The bottom of a frustrated band on an infinite decorated chain of four sites per cell

The operator cᵢ† puts a particle on site i. H is the sum of h over all shifts of the site numbers by multiples of 4. Enclose the lowest one-particle energy E₀ for
  (a) h = (2c₁†c₂ − 2c₁†c₃ − c₁†c₅ − c₁†c₆ − c₂†c₇ − c₃†c₄ − c₄†c₅ − c₄†c₆ + h.c.) − c₂†c₂ − c₃†c₃
  (b) h = (−c₁†c₂ − c₁†c₃ − c₁†c₅ + c₁†c₆ − c₂†c₇ + c₃†c₄ − c₄†c₅ + c₄†c₆ + h.c.) − c₁†c₁ + c₂†c₂ + c₃†c₃ + c₄†c₄
  (c) h = (c₁†c₂ + c₁†c₃ + c₁†c₅ + c₁†c₆ + c₂†c₇ − c₃†c₄ + c₄†c₅ + c₄†c₆ + h.c.) − c₂†c₂ + 2c₃†c₃
  (d) h = (c₁†c₂ + c₁†c₃ + c₁†c₅ − c₁†c₆ − c₂†c₇ + c₃†c₄ − c₄†c₅ + c₄†c₆ + h.c.) − c₃†c₃

Bounds, including intermediate ones, are rounded outwards (lower ones down, upper ones up). Percentages come from the rounded numbers as printed.

(a) For amplitudes that gain a phase z = exp(ik) per cell, H becomes
  [−z − z⁻¹, 2 − z, −2, −z⁻¹]
  [2 − z⁻¹, −1, −z, −z⁻¹]
  [−2, −z⁻¹, −1, −1]
  [−z, −z, −1, 0]
Making every hopping negative can only lower E₀, as replacing ψ by |ψ| shows. The least ratio Hψ/ψ of any positive ψ is then a lower bound (Barta). With all hoppings negative and z = 1, (9, 7, 6, 4) goes to (−55, −44, −35, −22), so E₀ ≥ −44/7 ≥ −6.29.

With the true signs, and x = cos k in [−1, 1], the leading minors of H + 4.3 are
  −2x + 4.3 ≥ 2.3, least at x = 1
  −2.6x + 9.19 ≥ 6.59, least at x = 1
  −8x² + 1.42x + 16.827 ≥ 7.407, least at x = −1
  −43.6x² + 1.506x + 56.8861 ≥ 11.7801, least at x = −1
The last is never negative and the others are positive, so by Sylvester's criterion E₀ ≥ −4.3. But det(H + 4.2) = −42.4x² + 5.344x + 44.9136 is −2.8304 at x = −1, so a level lies below −4.2.

Hence −4.3 ≤ E₀ ≤ −4.2, a gap of 2.7% of the upper bound's depth below the spectrum's mean (at −1/2). Numerically (uncertified) E₀ ≈ −4.2203, so the lower bound has 80% of the slack.

(b) Now H(z) is
  [−1 − z − z⁻¹, −1 + z, −1, −z⁻¹]
  [−1 + z⁻¹, 1, −z, z⁻¹]
  [−1, −z⁻¹, 1, 1]
  [−z, z, 1, 1]
With all hoppings negative and z = 1, (6, 3, 2, 2) goes to (−28, −13, −9, −9), so E₀ ≥ −14/3 ≥ −4.67.

With the true signs, the leading minors of H + 3.4 are
  −2x + 2.4 ≥ 0.4, least at x = 1
  −6.8x + 8.56 ≥ 1.76, least at x = 1
  4x² − 29.92x + 28.864 ≥ 2.944, least at x = 1
  12x² − 114.048x + 104.1216 ≥ 2.0736, least at x = 1
So E₀ ≥ −3.4. But det(H + 3.3) = 12x² − 104.834x + 87.8361 is −4.9979 at x = 1, so a level lies below −3.3.

Hence −3.4 ≤ E₀ ≤ −3.3, a gap of 2.6% of the upper bound's depth below the spectrum's mean (at 1/2). Numerically E₀ ≈ −3.3723, so the upper bound has 72% of the slack.

(c) Now H(z) is
  [z + z⁻¹, 1 + z, 1, z⁻¹]
  [1 + z⁻¹, −1, z, z⁻¹]
  [1, z⁻¹, 2, −1]
  [z, z, −1, 0]
With all hoppings negative and z = 1, (8, 7, 3, 4) goes to (−37, −30, −13, −18), so E₀ ≥ −37/8 ≥ −4.63.

With the true signs, the leading minors of H + 2.6 are
  2x + 2.6 ≥ 0.6, least at x = −1
  1.2x + 2.16 ≥ 0.96, least at x = −1
  4x² + 5.52x + 3.736 ≥ 1.8316, least at x = −0.69
  4x² + 7.952x + 4.6336 ≥ 0.6814, least at x = −0.994
So E₀ ≥ −2.6. But det(H + 2.5) = 4x² + 5.25x + 0.9375 is −0.7775 at x = −0.7, so a level lies below −2.5.

Hence −2.6 ≤ E₀ ≤ −2.5, a gap of 3.6% of the upper bound's depth below the spectrum's mean (at 1/4). Numerically E₀ ≈ −2.5500, so the lower bound has 50% of the slack.

(d) Now H(z) is
  [z + z⁻¹, 1 − z, 1, −z⁻¹]
  [1 − z⁻¹, 0, −z, z⁻¹]
  [1, −z⁻¹, −1, 1]
  [−z, z, 1, 0]
With all hoppings negative and z = 1, (7, 5, 5, 4) goes to (−33, −23, −21, −17), so E₀ ≥ −33/7 ≥ −4.72.

With the true signs, the leading minors of H + 3.8 are
  2x + 3.8 ≥ 1.8, least at x = −1
  9.6x + 12.44 ≥ 2.84, least at x = −1
  4x² + 22.88x + 25.232 ≥ 6.352, least at x = −1
  −4x² + 63.744x + 70.1616 ≥ 2.4176, least at x = −1
So E₀ ≥ −3.8. But det(H + 3.7) = −4x² + 56.306x + 58.3331 is −1.9729 at x = −1, so a level lies below −3.7.

Hence −3.8 ≤ E₀ ≤ −3.7, a gap of 2.9% of the upper bound's depth below the spectrum's mean (at −1/4). Numerically E₀ ≈ −3.7474, so the lower bound has 53% of the slack.